Pairing of 16 active electrons in shells of a cubic grain: quasi-spin bounds

Above five frozen levels, the model keeps five levels at ε = 0, 3, 4, 5, 7 (in model units), with room for Ω = 6, 3, 3, 3, 6 time-reversed pairs. All 16 electrons are paired (seniority 0). With p_j pairs in level j, and S₊ = Σ S_j₊ creating a pair in any state,
H = 6 p₂ + 8 p₃ + 10 p₄ + 14 p₅ − G S₊S₋, G = 1.5.
Bound the lowest energy E in this sector.

Bounds are rounded outwards (lower ones down, upper ones up), and the terms that go into them to the safe side. Gaps come from the printed numbers, unless stated otherwise.

The levels are quasi-spins 3, 3/2, 3/2, 3/2, 3, with S_j₊S_j₋ = p_j(Ω_j − p_j + 1). The Fermi sea p = (6, 2, 0, 0, 0) gives E ≤ 12 − 1.5·(6·1 + 2·2) = −3. The total quasi-spin is ≤ 21/2, so its Casimir gives S₊S₋ ≤ 8·14 = 112 and E ≥ 12 − 1.5·112 = −156. The state φ that attains 112 fills each level to 8/21, and has energy (8/21)·156 − 168 ≤ −108.5.

Cauchy–Schwarz. With weights w = 0.28, 0.15, 0.15, 0.15, 0.27 of sum 1, S₊S₋ ≤ Σ S_j₊S_j₋/w_j, so H ≥ Σ f_j(p_j) with convex f_j:
f₁ = −(1.5/0.28) p(7 − p), increments −32.1, −21.4, −10.7, 0, 10.7, 21.4
f₂ = 6 p − (1.5/0.15) p(4 − p), increments −24.0, −4.0, 16.0
f₃ = 8 p − (1.5/0.15) p(4 − p), increments −22.0, −2.0, 18.0
f₄ = 10 p − (1.5/0.15) p(4 − p), increments −20.0, 0, 20.0
f₅ = 14 p − (1.5/0.27) p(7 − p), increments −19.3, −8.2, 2.9, 14.0, 25.1, 36.2
The 8 smallest increments end at −8.2 (next: −4.0) and give p = (3, 1, 1, 1, 2), so E ≥ −64.29 − 24 − 22 − 20 − 27.56 ≥ −157.9.

Schur complement. The state φ draws 8 of 21 places without replacement, so its energy variance is (8·13/20)·[1776/21 − (156/21)²] ≤ 152.82. Orthogonal to φ the quasi-spin is ≤ 19/2, so S₊S₋ ≤ 7·13 and H ≥ 12 − 1.5·91 = −124.5. With φ's energy rounded down, the lower root of (−108.58 − E)(−124.5 − E) = 152.82 gives E ≥ −131.3.

Barta. No off-diagonal element of H is positive, so E is at least the least local energy Hψ/ψ of any ψ > 0. With the amplitude Π x_j^p_j on each placement of the 8 pairs, Hψ/ψ = Σ 2ε_j p_j − G[8 + (Σ p_j/x_j)(Σ (Ω_j − p_j) x_j)]. For x = 1, 0.812, 0.759, 0.718, 0.644, the five lowest of the 278 fillings p and the highest are
(0, 2, 3, 3, 0): 66 − 1.5·(8 + 10.5939·10.676) ≥ −115.66
(6, 2, 0, 0, 0): 12 − 1.5·(8 + 8.46306·9.107) ≥ −115.61
(0, 0, 3, 3, 2): 82 − 1.5·(8 + 11.2365·11.012) ≥ −115.61
(0, 3, 3, 2, 0): 62 − 1.5·(8 + 10.4327·10.582) ≥ −115.60
(0, 1, 3, 3, 1): 74 − 1.5·(8 + 10.9152·10.844) ≥ −115.55
(4, 0, 0, 0, 4): 56 − 1.5·(8 + 10.2112·10.155) ≥ −111.55
So E ≥ −115.66.

Two-level pieces. Write H as a sum of four pieces, each with one step of the spectrum and a share of G, so that E is at least the sum of their minima. With q pairs above level k, a piece is tridiagonal in q, for two quasi-spins that Perron–Frobenius makes maximal.
k | piece | quasi-spins | q | lowest ≥
1 | 6 q − 0.645 S₊S₋ | 3, 15/2 | 2 to 8 | −40.89
2 | 2 q − 0.24 S₊S₋ | 9/2, 6 | 0 to 8 | −18.77
3 | 2 q − 0.225 S₊S₋ | 6, 9/2 | 0 to 8 | −19.40
4 | 4 q − 0.39 S₊S₋ | 15/2, 3 | 0 to 6 | −36.47
Piece 1 has diagonal (−9.93, −13.605, −14.7, −13.215, −9.15, −2.505, 6.72) and off-diagonal −0.645·(√234, √480, √660, √720, √630, √384). Shifted by 40.89, its pivots are 31.0, 24.1, 17.9, 12.4, 7.49, 3.38, 0.37 > 0.
Piece 4 has diagonal (−24.96, −22.91, −19.3, −14.13, −7.4, 0.89, 10.74) and off-diagonal −0.39·(√384, √630, √720, √660, √480, √234). Shifted by 36.47, its pivots are 11.5, 8.49, 5.88, 3.71, 2.00, 0.779, 1.5 > 0.
Summing all four, E ≥ −115.53.

The projected BCS state (S₁₊ + 0.82 S₂₊ + 0.77 S₃₊ + 0.72 S₄₊ + 0.64 S₅₊)⁸|0⟩/8! has a squared norm of about 5964, the t⁸ coefficient of (1 + t)⁶ (1 + 0.6724 t)³ (1 + 0.5929 t)³ (1 + 0.5184 t)³ (1 + 0.4096 t)⁶. It has ⟨p⟩ ≈ 3.01, 1.19, 1.10, 1.00, 1.69 and, from unrounded values, Σ 2ε_j⟨p_j⟩ ≤ 49.7226 and ⟨S₊S₋⟩ ≥ 108.77535, so E ≤ 49.7226 − 1.5·108.77535 ≤ −113.440. Barta's least and greatest local energies Hψ/ψ for a converged ψ > 0 (278 components, 20 ms) give −113.443 ≤ E ≤ −113.442, with ⟨p⟩ ≈ 3.01, 1.20, 1.10, 1.01, 1.69. That upper bound is a gain of 110.442 on the sea, of which this projected state misses 0.0018%.

The column G = 1.5 gives the gap from each lower bound above to −113.442, as a share of that gain. The other two use their own gains, and retuned, unrounded bounds.
method | G = 0.375 | G = 1.5 | G = 6 | time
Casimir | 312% | 39% | 8.2% | <1 ms
Cauchy–Schwarz | 81% | 40% | 31% | 30 ms
Schur | 265% | 16% | 0.12% | <1 ms
Barta | 49% | 2.0% | 0.095% | 20 ms
two-level pieces | 56% | 1.9% | 0.093% | 40 ms